Diamagnetism and the Landau bound combined

(a) A particle in the plane has H = Π² + V, where Π = p − A and ħ = 2m = 1. The field curl A is B = 3r/4 + 4, and V = r⁶. Enclose its lowest energy E₀ over all angular momenta.
(b) As in (a), with V = 3r⁶.
(c) As in (a), with V = 4r⁶.

Bounds are rounded outwards (lower ones down, upper ones up). Gaps and percentages come from the rounded numbers as printed.

(a) As [Π₁, Π₂] = iB, Π² − B is a square. By the diamagnetic inequality also Π² ≥ div W − W² for any radial field W, with div W = W′ + W/r. Mixing them in shares θ and 1 − θ gives H ≥ U = V + θB + (1 − θ)(div W − W²).

θ = 1 has U = r⁶ + 3r/4 + 4, and so E₀ ≥ 4.

θ = 0 with W = r³/2 + 5r/4 has
  U = r⁶ + (−r⁶/4 − 5r⁴/4 + 7r²/16 + 5/2) = 3r⁶/4 − 5r⁴/4 + 7r²/16 + 5/2
  U − 7/3 = 3r⁶/4 − 5r⁴/4 + 7r²/16 + 1/6 = (r² − 1)²(3r²/4 + 1/6) + r⁴/12 + r²/48 ≥ 0
so E₀ ≥ 7/3 > 2.333.

θ = 9/10 with W = 7r/2 has
  U = r⁶ + (9/10)(3r/4 + 4) + (1/10)(7 − 49r²/4) = r⁶ − 49r²/40 + 27r/40 + 43/10
  U − 17/4 = r⁶ − 49r²/40 + 27r/40 + 1/20 = (r − 3/4)²(r⁴ + 1744r³/1215 + 202r²/135 + 194r/135 + 4/45) + 157r⁵/2430 + 611r⁴/6480 ≥ 0
so E₀ ≥ 17/4 = 4.25.

Upper bound. Take A azimuthal, of size r²/4 + 2r. Radial states see the potential r⁶ + r⁴/16 + r³ + 4r². The state ψ = e^(−a²r²/2) has ⟨rⁿ⁺²⟩/⟨rⁿ⟩ = (n + 2)/(2a²) and ⟨r⟩ = √π/(2a), and kinetic energy a². So ⟨H⟩ = a² + 6/a⁶ + 1/(8a⁴) + 3√π/(4a³) + 4/a², which has a minimum near a = 1.66, and a = 5/3 gives E₀ ≤ 25/9 + 4374/15625 + 81/5000 + 81√π/500 + 36/25 < 4.802.

So 4.250 ≤ E₀ ≤ 4.802, a gap of 12% of ⟨Π²⟩ (4.51). Numerically (uncertified) E₀ ≈ 4.7711. On the same scale the lower bounds 4.000, 2.333 and 4.250 miss it by 17%, 54% and 12%, and the upper by 0.69%.

(b) θ = 1 has U = 3r⁶ + 3r/4 + 4, and so E₀ ≥ 4.

θ = 0 with W = r³ + 5r/3 has
  U = 3r⁶ + (−r⁶ − 10r⁴/3 + 11r²/9 + 10/3) = 2r⁶ − 10r⁴/3 + 11r²/9 + 10/3
  U − 19/6 = 2r⁶ − 10r⁴/3 + 11r²/9 + 1/6 = 2r²(r² − 7/8)² + (1/6)(r² − 1)² + 7r²/288 ≥ 0
so E₀ ≥ 19/6 > 3.16.

θ = 9/10 with W = r³ + 4r has
  U = 3r⁶ + (9/10)(3r/4 + 4) + (1/10)(−r⁶ − 8r⁴ − 12r² + 8) = 29r⁶/10 − 4r⁴/5 − 6r²/5 + 27r/40 + 22/5
  U − 13/3 = 29r⁶/10 − 4r⁴/5 − 6r²/5 + 27r/40 + 1/15 = (r − 2/3)²(29r⁴/10 + 58r³/15 + 459r²/160 + 63r/32 + 3/20) + 19r⁴/96 + 119r³/864 ≥ 0
so E₀ ≥ 13/3 > 4.33.

Upper bound. Take A azimuthal, of size r²/4 + 2r. Radial states see the potential 3r⁶ + r⁴/16 + r³ + 4r². The state ψ = e^(−a²r²/2) has ⟨rⁿ⁺²⟩/⟨rⁿ⟩ = (n + 2)/(2a²) and ⟨r⟩ = √π/(2a), and kinetic energy a². So ⟨H⟩ = a² + 18/a⁶ + 1/(8a⁴) + 3√π/(4a³) + 4/a², which has a minimum near a = 1.80, and a = 7/4 gives E₀ ≤ 49/16 + 73728/117649 + 32/2401 + 48√π/343 + 64/49 < 5.26.

So 4.33 ≤ E₀ ≤ 5.26, a gap of 20% of ⟨Π²⟩ (4.68). Numerically (uncertified) E₀ ≈ 5.173. On the same scale the lower bounds 4.00, 3.16 and 4.33 miss it by 25%, 43% and 18%, and the upper by 1.9%.

(c) θ = 1 has U = 4r⁶ + 3r/4 + 4, and so E₀ ≥ 4.

θ = 0 with W = 4r³/3 + 5r/3 has
  U = 4r⁶ + (−16r⁶/9 − 40r⁴/9 + 23r²/9 + 10/3) = 20r⁶/9 − 40r⁴/9 + 23r²/9 + 10/3
  U − 10/3 = 20r⁶/9 − 40r⁴/9 + 23r²/9 = (20/9)r²(r² − 1)² + r²/3 ≥ 0
so E₀ ≥ 10/3 > 3.333.

θ = 3/4 with W = 5r³/3 + 3r has
  U = 4r⁶ + (3/4)(3r/4 + 4) + (1/4)(−25r⁶/9 − 10r⁴ − 7r²/3 + 6) = 119r⁶/36 − 5r⁴/2 − 7r²/12 + 9r/16 + 9/2
  U − 13/3 = 119r⁶/36 − 5r⁴/2 − 7r²/12 + 9r/16 + 1/6 = (r − 3/4)²(119r⁴/36 + 119r³/24 + 197r²/64 + 145r/81 + 8/27) + 197r³/5184 + 683r²/9216 ≥ 0
so E₀ ≥ 13/3 > 4.333.

Upper bound. Take A azimuthal, of size r²/4 + 2r. Radial states see the potential 4r⁶ + r⁴/16 + r³ + 4r². The state ψ = e^(−a²r²/2) has ⟨rⁿ⁺²⟩/⟨rⁿ⟩ = (n + 2)/(2a²) and ⟨r⟩ = √π/(2a), and kinetic energy a². So ⟨H⟩ = a² + 24/a⁶ + 1/(8a⁴) + 3√π/(4a³) + 4/a², which has a minimum near a = 1.84, and a = 9/5 gives E₀ ≤ 81/25 + 125000/177147 + 625/52488 + 125√π/972 + 100/81 < 5.421.

So 4.333 ≤ E₀ ≤ 5.421, a gap of 23% of ⟨Π²⟩ (4.76). Numerically (uncertified) E₀ ≈ 5.3240. On the same scale the lower bounds 4.000, 3.333 and 4.333 miss it by 28%, 42% and 21%, and the upper by 2.0%.